A donor in a parabolic dot and a tilted magnetic field

The dot has frequency 2 along an axis at sin²θ = 0.5 to z, and 0.25 across it, and B = 0.5 lies along z. In effective atomic units and without spin, H = ½(p + A)² + (65/64)x² + 0.03125y² + (65/64)z² + (63/32)xz − 1/r, with A = (−0.25y, 0.25x, 0). Enclose E, the lowest level with even parity under inversion, in the 3D continuum.

Bounds, including intermediate ones, are rounded outwards (lower ones down, upper ones up). Gaps and percentages come from the printed numbers.

Expanded, H = H₀ − 1/r with H₀ = ½p² + (67/64)x² + 0.0625y² + (65/64)z² + (63/32)xz + 0.25L_z. Its normal modes have Ω⁶ − 4.375Ω⁴ + (259/256)Ω² − 1/64 = 0, or Ω = 0.1290, 0.4768 and 2.032. So its spectrum in the sector starts at E₀ ≈ 1.319.

By the diamagnetic inequality, 0.33(p + A)² − 1/r ≥ −0.5/0.66. The rest of H is at least 0.743, so E ≥ −0.015. Giving 0.245p² to the attraction puts its level n = 1 at −0.5/0.49. Then H₀ − 0.245p² has Ω⁶ − 2.2925Ω⁴ + 0.2948Ω² − 4.162e-5 = 0, or Ω = 0.01189, 0.3696 and 1.468, so it's at least 0.924. Together, E ≥ −0.097. From above, the trial function e^(−λr) with nℓ, m = 1s, 0 has ⟨H⟩ = 0.5λ² − λ + 2.125/λ², and λ = 1.8 gives E ≤ 0.476.

To prove E ≥ ε, show that H − ε has no negative eigenvalue. For a share t of the kinetic energy, write H − ε = [t(p² + λ²)/2 − 1/r] + W. The bracket is diagonal in the Sturmians, which are Coulomb functions with the common exponent λ and ⟨1/r⟩ = 1. Its entries are tλn − 1, with n = radial nodes + ℓ + 1, so only the first few are negative. If W ≥ 0, then W ≥ WP(PWP)⁻¹PW for any projector P (Aronszajn), and with P on a few Sturmians that leaves a finite matrix. For one function φ, with w = ⟨s, Wφ⟩ on each Sturmian s, the determinant changes sign, so that one negative eigenvalue is lifted, if ⟨φ, Wφ⟩ + Σw²/(tλn − 1) < 0. Sturmians left out of a table have w = 0.

Take t = 0.367, λ = 2.2 and ε = 0.148. Then H₀ − 0.1835p² has Ω⁶ − 2.81525Ω⁴ + 0.434496Ω² − 0.00117505 = 0, or Ω = 0.052474, 0.40118 and 1.6284, so it's at least 1.0410. That is at least ε + tλ²/2 = 1.03614, so W ≥ 0. For the single Sturmian φ with nℓ, m = 1s, 0, which L_z annihilates,
  Wφ = [1.3926/r − 2.568 + (67/64)x² + 0.0625y² + (65/64)z² + (63/32)xz]φ.
The table has each operator's element between s and φ at λ = 1. By scaling, w is their sum with the weights −2.568/2.2 ≈ −1.1673, 1.046875/2.2³ ≈ 0.098317, 0.0625/2.2³ ≈ 0.0058696, 1.015625/2.2³ ≈ 0.095382 and 1.96875/2.2³ ≈ 0.18489, plus 1.3926 for s = φ.
s (nℓ, m) | overlap | x² | y² | z² | xz | w | tλn − 1 | w²/(tλn − 1)
1s, 0 | 1 | 1 | 1 | 1 | 0 | 0.4249 | −0.1926 | −0.9374
2s, 0 | −√2/2 | −3√2/2 | −3√2/2 | −3√2/2 | 0 | 0.4021 | 0.6148 | 0.2630
3s, 0 | 0 | √3 | √3 | √3 | 0 | 0.3457 | 1.4222 | 0.08403
3d, 2 | 0 | 3/2 | −3/2 | 0 | 0 | 0.1387 | 1.4222 | 0.01353
3d, 1 | 0 | 0 | 0 | 0 | −3/2 | −0.2773 | 1.4222 | 0.05407
3d, 0 | 0 | −√6/2 | −√6/2 | √6 | 0 | 0.1060 | 1.4222 | 0.007900
3d, −1 | 0 | 0 | 0 | 0 | 3/2 | 0.2773 | 1.4222 | 0.05407
3d, −2 | 0 | 3/2 | −3/2 | 0 | 0 | 0.1387 | 1.4222 | 0.01353
4s, 0 | 0 | −1/2 | −1/2 | −1/2 | 0 | −0.09978 | 2.2296 | 0.004465
4d, 2 | 0 | −√6/4 | √6/4 | 0 | 0 | −0.05661 | 2.2296 | 0.0014
4d, 1 | 0 | 0 | 0 | 0 | √6/4 | 0.1132 | 2.2296 | 0.005747
4d, 0 | 0 | 1/2 | 1/2 | −1 | 0 | −0.04329 | 2.2296 | 8.4e-4
4d, −1 | 0 | 0 | 0 | 0 | −√6/4 | −0.1132 | 2.2296 | 0.005747
4d, −2 | 0 | −√6/4 | √6/4 | 0 | 0 | −0.05661 | 2.2296 | 0.0014
The last column and ⟨φ, Wφ⟩ = 0.4249 add up to −0.0028 < 0. That lifts the bracket's only negative entry, so E ≥ 0.148.

Now P takes all Sturmians with n ≤ N. The upper bound is Rayleigh–Ritz's in the same shells, with its own λ, and both are checked in interval arithmetic.
N | functions | λ | t | lower | upper | gap/binding | seconds, given λ
1 | 1 | 2.2 | 0.367 | 0.149 | 0.48 | 0.30 | 0.03
2 | 2 | 3 | 0.22 | 0.158 | 0.39 | 0.21 | 0.03
3 | 8 | 2.5 | 0.29 | 0.198 | 0.250 | 0.047 | 0.03
5 | 29 | 3 | 0.212 | 0.2097 | 0.2181 | 0.0076 | 0.05
7 | 72 | 3 | 0.2119 | 0.21343 | 0.21451 | 9.8e-4 | 0.1
10 | 190 | 3 | 0.2118 | 0.213819 | 0.213934 | 1.0e-4 | 0.6
14 | 504 | 4 | 0.127 | 0.2138453 | 0.2138520 | 6.1e-6 | 8
With E₀ ≈ 1.31914446, the binding energy obeys 1.1052924 ≤ E₀ − E ≤ 1.1052992, and relative gaps use its lower end. The earlier lower bounds fall short of the best upper one by 21% (diamagnetic inequality), 28% (shared kinetic energy) and 6.0% (one-function projection).

Perturbation theory from −1/2 adds 2.125 at first order, and −12427/768 (ℓ = 0) and −12.82 (ℓ = 2) at second order. Its total, −27.4, is below the best lower bound by 2500% of the binding energy.

Keeping only the lowest angular momenta, at N = 10 and the same λ, with t searched afresh:
max ℓ | its weight in ψ at N = 14 (uncertified) | lower | upper
0 | 0.9444 | 0.181 | 0.37
2 | 0.0510 | 0.2101 | 0.234
4 | 0.0041 | 0.21339 | 0.2168
6 | 4.3e-4 | 0.213767 | 0.21432

The best Ritz function's moments (uncertified), with the first trial's in brackets, are ⟨1/r⟩ ≈ 1.45 (1.80), ⟨x²⟩ ≈ 0.357 (0.309), ⟨y²⟩ ≈ 0.509 (0.309), ⟨z²⟩ ≈ 0.364 (0.309), ⟨xz⟩ ≈ −0.154 (0) and ⟨L_z⟩ ≈ −0.0169 (0).

Other levels, bounded the same way:
sector | level | lower | upper | level − E ≥ | ≤
odd ℓ | 1 | 0.9190 | 0.9229 | 0.7051 | 0.7091

The sector's lowest level of H + gz² is concave in g, and its slope is the mean ⟨z²⟩. So the chords between lower bounds at ±g and E ≤ 0.2138520 enclose that mean.
g | lower at g | lower at −g | mean ≥ | ≤
0.009 | 0.2170996 | 0.2105423 | 0.3608 | 0.3678
0.0009 | 0.2141748 | 0.2135058 | 0.358 | 0.385
0.00009 | 0.2138778 | 0.2138128 | 0.28 | 0.44